Bazley's projection for a perturbed oscillator in three dimensions

(a) A particle in three dimensions has H = −∇² + V with V = V₀ + P, V₀ = r² and P = 1/(r² + 4)² (ħ²/2m = 1). E₀ is its lowest energy. Bound E₀ from below using only matrix elements of 1/P.
(b) E₀ is its lowest energy with angular momentum ℓ = 1. The rest is as in (a).
(c) E₀ is its lowest energy with angular momentum ℓ = 2. The rest is as in (a).

Bounds are rounded outwards (lower ones down, upper ones up). Gaps and percentages come from the rounded numbers as printed.

(a) The ground state has no node, so work among radial states. Here ∇²ψ = ψ″ + 2ψ′/r, with weight r².

With V₀ alone the levels are eₙ = 4n + 3, so E₀ ≥ 3. As P > 0, Cauchy–Schwarz gives P ≥ Σ|φᵢ⟩(M⁻¹)ᵢⱼ⟨φⱼ| over the first few eigenfunctions, with Mᵢⱼ = (φᵢ, φⱼ/P). This leaves all other levels unmoved. Here 1/P = r⁴ + 8r² + 16. In units of ‖φ₀‖², integrals are averages over e^(−r²), with ⟨rⁿ⁺²⟩/⟨rⁿ⟩ = (n + 3)/2.

Start with φ₀ = e^(−r²/2):
  M₀₀ = ⟨16 + 8r² + r⁴⟩ = 16 + 12 + 15/4 = 127/4
The lowest level moves to 3 + 4/127 = 385/127, which is under e₁ = 7 and so bounds E₀.

Add φ₁ = (1 − 2r²/3)e^(−r²/2), of energy 7 and squared norm 2/3:
  M₀₁ = ⟨16 − 8r²/3 − 13r⁴/3 − 2r⁶/3⟩ = 16 − 4 − 65/4 − 35/4 = −13
  M₁₁ = ⟨16 − 40r²/3 − 23r⁴/9 + 20r⁶/9 + 4r⁸/9⟩ = 16 − 20 − 115/12 + 175/6 + 105/4 = 251/6
On this span the operator is diag(e) + M⁻¹diag(‖φ‖²) = [[84467/27821, 208/27821], [312/27821, 195255/27821]]. Its characteristic equation 27821E² − 279722E + 592809 = 0 has no root below 3.03606, which is under e₂ = 11 and so bounds E₀.

Upper bound. Take ψ = (4 + r²)φ with φ = e^(−2r²/3), where the prefactor cancels the denominator of P. Averaging over the normalized φ², ⟨rⁿ⁺²⟩/⟨rⁿ⟩ = 3(n + 3)/8, so ⟨r²⟩ = 9/8, ⟨r⁴⟩ = 135/64 and ⟨r⁶⟩ = 2835/512. Then
  norm = ⟨r⁴ + 8r² + 16⟩ = 135/64 + 9 + 16 = 1735/64
  kinetic = ⟨16r⁶/9 + 80r⁴/9 + 100r²/9⟩ = 315/32 + 75/4 + 25/2 = 1315/32
  potential = ⟨r⁶ + 8r⁴ + 16r² + 1⟩ = 2835/512 + 135/8 + 18 + 1 = 21203/512
and E₀ ≤ (1315/32 + 21203/512)/(1735/64) = 42243/13880 < 3.04345.

So 3.03606 ≤ E₀ ≤ 3.04345, a gap of 20% of the shift that P causes (0.0370). Numerically (uncertified) E₀ ≈ 3.037009. On the same scale the lower bounds 3.00000, 3.03149 and 3.03606 miss it by 100%, 15% and 2.6%, and the upper by 17%.

(b) Writing ψ = rYf(r), with Y a spherical harmonic, makes f a radial function in 5 dimensions, with ∇²f = f″ + 4f′/r and weight r⁴.

With V₀ alone the levels are eₙ = 4n + 5, so E₀ ≥ 5. Here 1/P = r⁴ + 8r² + 16. In units of ‖φ₀‖², integrals are averages over e^(−r²), with ⟨rⁿ⁺²⟩/⟨rⁿ⟩ = (n + 5)/2.

Start with φ₀ = e^(−r²/2):
  M₀₀ = ⟨16 + 8r² + r⁴⟩ = 16 + 20 + 35/4 = 179/4
The lowest level moves to 5 + 4/179 = 899/179, which is under e₁ = 9 and so bounds E₀.

Add φ₁ = (1 − 2r²/5)e^(−r²/2), of energy 9 and squared norm 2/5:
  M₀₁ = ⟨16 + 8r²/5 − 11r⁴/5 − 2r⁶/5⟩ = 16 + 4 − 77/4 − 63/4 = −15
  M₁₁ = ⟨16 − 24r²/5 − 71r⁴/25 + 12r⁶/25 + 4r⁸/25⟩ = 16 − 12 − 497/20 + 189/10 + 693/20 = 327/10
On this span the operator is diag(e) + M⁻¹diag(‖φ‖²) = [[82991/16511, 80/16511], [200/16511, 446513/49533]]. Its characteristic equation 49533E² − 695486E + 2244353 = 0 has no root below 5.02639, which is under e₂ = 13 and so bounds E₀.

Upper bound. Take f = (4 + r²)φ with φ = e^(−2r²/3), where the prefactor cancels the denominator of P. Averaging over the normalized φ², ⟨rⁿ⁺²⟩/⟨rⁿ⟩ = 3(n + 5)/8, so ⟨r²⟩ = 15/8, ⟨r⁴⟩ = 315/64 and ⟨r⁶⟩ = 8505/512. Then
  norm = ⟨r⁴ + 8r² + 16⟩ = 315/64 + 15 + 16 = 2299/64
  kinetic = ⟨16r⁶/9 + 80r⁴/9 + 100r²/9⟩ = 945/32 + 175/4 + 125/6 = 9035/96
  potential = ⟨r⁶ + 8r⁴ + 16r² + 1⟩ = 8505/512 + 315/8 + 30 + 1 = 44537/512
and E₀ ≤ (9035/96 + 44537/512)/(2299/64) < 5.04153.

So 5.02639 ≤ E₀ ≤ 5.04153, a gap of 55% of the shift that P causes (0.0274). Numerically (uncertified) E₀ ≈ 5.027374. On the same scale the lower bounds 5.00000, 5.02234 and 5.02639 miss it by 100%, 18% and 3.6%, and the upper by 52%.

(c) Writing ψ = r²Yf(r), with Y a spherical harmonic, makes f a radial function in 7 dimensions, with ∇²f = f″ + 6f′/r and weight r⁶.

With V₀ alone the levels are eₙ = 4n + 7, so E₀ ≥ 7. Here 1/P = r⁴ + 8r² + 16. In units of ‖φ₀‖², integrals are averages over e^(−r²), with ⟨rⁿ⁺²⟩/⟨rⁿ⟩ = (n + 7)/2.

Start with φ₀ = e^(−r²/2):
  M₀₀ = ⟨16 + 8r² + r⁴⟩ = 16 + 28 + 63/4 = 239/4
The lowest level moves to 7 + 4/239 = 1677/239, which is under e₁ = 11 and so bounds E₀.

Add φ₁ = (1 − 2r²/7)e^(−r²/2), of energy 11 and squared norm 2/7:
  M₀₁ = ⟨16 + 24r²/7 − 9r⁴/7 − 2r⁶/7⟩ = 16 + 12 − 81/4 − 99/4 = −17
  M₁₁ = ⟨16 − 8r²/7 − 111r⁴/49 + 4r⁶/49 + 4r⁸/49⟩ = 16 − 4 − 999/28 + 99/14 + 1287/28 = 411/14
On this span the operator is diag(e) + M⁻¹diag(‖φ‖²) = [[575959/82045, 272/82045], [952/82045, 903451/82045]]. Its characteristic equation 82045E² − 1479410E + 6342257 = 0 has no root below 7.02002, which is under e₂ = 15 and so bounds E₀.

Upper bound. Take f = (4 + r²)φ with φ = e^(−5r²/8), where the prefactor cancels the denominator of P. Averaging over the normalized φ², ⟨rⁿ⁺²⟩/⟨rⁿ⟩ = 2(n + 7)/5, so ⟨r²⟩ = 14/5, ⟨r⁴⟩ = 252/25 and ⟨r⁶⟩ = 5544/125. Then
  norm = ⟨r⁴ + 8r² + 16⟩ = 252/25 + 112/5 + 16 = 1212/25
  kinetic = ⟨25r⁶/16 + 15r⁴/2 + 9r²⟩ = 693/10 + 378/5 + 126/5 = 1701/10
  potential = ⟨r⁶ + 8r⁴ + 16r² + 1⟩ = 5544/125 + 2016/25 + 224/5 + 1 = 21349/125
and E₀ ≤ (1701/10 + 21349/125)/(1212/25) = 85223/12120 < 7.03161.

So 7.02002 ≤ E₀ ≤ 7.03161, a gap of 55% of the shift that P causes (0.0209). Numerically (uncertified) E₀ ≈ 7.020890. On the same scale the lower bounds 7.00000, 7.01673 and 7.02002 miss it by 100%, 20% and 4.2%, and the upper by 51%.